Weighted Anderson clusters for the spin-(½, 3/2, ½) Heisenberg chain of linked triangles

Each cell n ∈ ℤ has spins aₙ, bₙ and cₙ of lengths ½, 3/2 and ½ (ħ = 1), and

H = Σₙ [aₙ·bₙ + bₙ·cₙ + aₙ·cₙ + 0.25 cₙ·aₙ₊₁].

Bound the ground-state energy per cell, e, by sharing each coupling among its copies in a finite cluster, equally and then optimally.

Gaps come from the printed, rounded bounds.

If the translates of K add up to H, then e is at least K's lowest level. All bounds are verified and rounded outwards. On the consecutive sites a₁, b₁, c₁, a₂ (written a₁…a₂), equal shares give

K = a₁·b₁ + b₁·c₁ + a₁·c₁ + (1/4) c₁·a₂.

For total spin 1, with a₁ + b₁ and a₁ + b₁ + c₁ of lengths (1, ½), (1, 3/2) or (2, 3/2), the matrix is [[−109/48, √2/12, 0], [√2/12, −41/48, 0], [0, 0, −11/16]]. The sectors of K begin at −2.1875 for total spin 0 (1 multiplet), −(25 + 2√33)/16 ≈ −2.281 for 1 (3), −0.794 for 2 (3) and 1.8125 for 3 (1). So e ≥ −2.281.

On a₁…b₂, equal shares give

K = (1/2) (a₁·b₁ + a₂·b₂) + b₁·c₁ + a₁·c₁ + (1/4) c₁·a₂.

The sectors of K begin at −2.27681 for total spin ½ (6 multiplets), −2.246 for 3/2 (8), −1.736 for 5/2 (7), −0.796 for 7/2 (4) and 1.8125 for 9/2 (1). So e ≥ −2.2769.

The lowest multiplet has ⟨a₁·b₁⟩ = −1.250 and ⟨a₂·b₂⟩ = −1.246. To first order, moving part of a positive coupling to a copy with a higher mean raises the level. Optimizing and rounding gives

K = 0.26 a₁·b₁ + 0.74 a₂·b₂ + b₁·c₁ + a₁·c₁ + 0.25 c₁·a₂.

The sectors of K begin at −2.27592 for total spin ½, −2.247 for 3/2, −2.215 for 5/2, −0.799 for 7/2 and 1.8125 for 9/2. So e ≥ −2.2760.

Matrix-product states of bond dimension χ give e ≤ −2.2601 (χ = 2), −2.2658 (χ = 4), −2.2669 (χ = 8), −2.2671 (χ = 16), −2.26719 (χ = 32) and −2.2672 (χ = 48). For 10 of the 20 clusters tried, picked by their results, the table has the lower bound with equal shares, that level's total spin, and the bound with optimized shares. A gap is the distance to −2.2672 as a fraction of |e| ≈ 2.2672.

cluster | spins | states | equal shares | total spin | gap | optimized | gap | time
a₁…a₂ | 4 | 32 | −2.281 | 1 | 0.61% | −2.281 | 0.61% | 0.01 s
c₁…a₃ | 5 | 64 | −2.2759 | 3/2 | 0.38% | −2.2759 | 0.38% | 0.01 s
b₁…a₃ | 6 | 256 | −2.280 | 0 | 0.56% | −2.2759 | 0.38% | 0.01 s
b₁…b₃ | 7 | 1024 | −2.2708 | 3/2 | 0.16% | −2.2706 | 0.15% | 0.02 s
c₁…a₄ | 8 | 1024 | −2.2745 | 0 | 0.32% | −2.2729 | 0.25% | 0.09 s
a₁…b₃ | 8 | 2048 | −2.2705 | 1 | 0.15% | −2.2696 | 0.11% | 0.08 s
b₁…c₃ | 8 | 2048 | −2.2705 | 1 | 0.15% | −2.2696 | 0.11% | 0.09 s
a₁…c₃ | 9 | 4096 | −2.2713 | ½ | 0.18% | −2.2690 | 0.079% | 0.2 s
a₁…a₄ | 10 | 8192 | −2.2721 | 1 | 0.22% | −2.2689 | 0.075% | 0.5 s
c₁…a₅ | 11 | 16384 | −2.2718 | 3/2 | 0.20% | −2.2689 | 0.075% | 2 s

So −2.2689 ≤ e ≤ −2.2672. The lower bound comes from the row a₁…a₄, by a separate certificate that is not printed. The cluster c₁…a₄, which cuts b₁·c₁, a₁·c₁ on the left and a₄·b₄, a₄·c₄ on the right, leaves an optimized gap of 0.0057, which is 2.4 times the 0.0024 of a₁…b₃, which cuts c₀·a₁ on the left and b₃·c₃, a₃·c₃ on the right. On a₁…b₃ optimizing gains 0.0009. With the rest kept equal, reweighting aₙ·bₙ, bₙ·cₙ and aₙ·cₙ alone recovers 99% of the unrounded gain; cₙ·aₙ₊₁ alone, under 0.1% (separate gains need not add up).

On c₁…a₅, the rounded shares below, listed from left to right, prove e ≥ −2.2692. This cluster's −2.2689 in the table above uses the shares before rounding. At the optimum, some state of the lowest level gives all copies of a term one mean. The means are uncertified.

term | copies' means at equal shares | new shares | common mean at the optimum | trial state
aₙ·bₙ | −1.24, −1.25, −1.25 | 0.09, 0.53, 0.38 | −1.247 | −1.247
bₙ·cₙ | −1.25, −1.25, −1.24 | 0.38, 0.53, 0.09 | −1.247 | −1.247
aₙ·cₙ | 0.25, 0.25, 0.25 | 0.26, 0.49, 0.25 | 0.249 | 0.249
cₙ·aₙ₊₁ | −0.14, −0.08, −0.08, −0.14 | 0.01, 0.12, 0.11, 0.01 | −0.096 | −0.089

Periodic rings have the uncertified energies per cell −2.2759 for 2 cells (below [−2.2689, −2.2672]), −2.2616 for 3 (above) and −2.268811 for 4 (inside).

With coupling J on cₙ·aₙ₊₁, the cluster a₁…b₂ has these rounded best shares. The upper bounds use χ ≤ 16.

J | equal-share bound | shares of aₙ·bₙ | e ≥ | e ≤
0.125 | −2.2619 | 0.26, 0.74 | −2.2617 | −2.2573
0.375 | −2.295 | 0.26, 0.74 | −2.293 | −2.279
0.5 | −2.317 | 0.26, 0.74 | −2.313 | −2.294
0.75 | −2.369 | 0.26, 0.74 | −2.361 | −2.333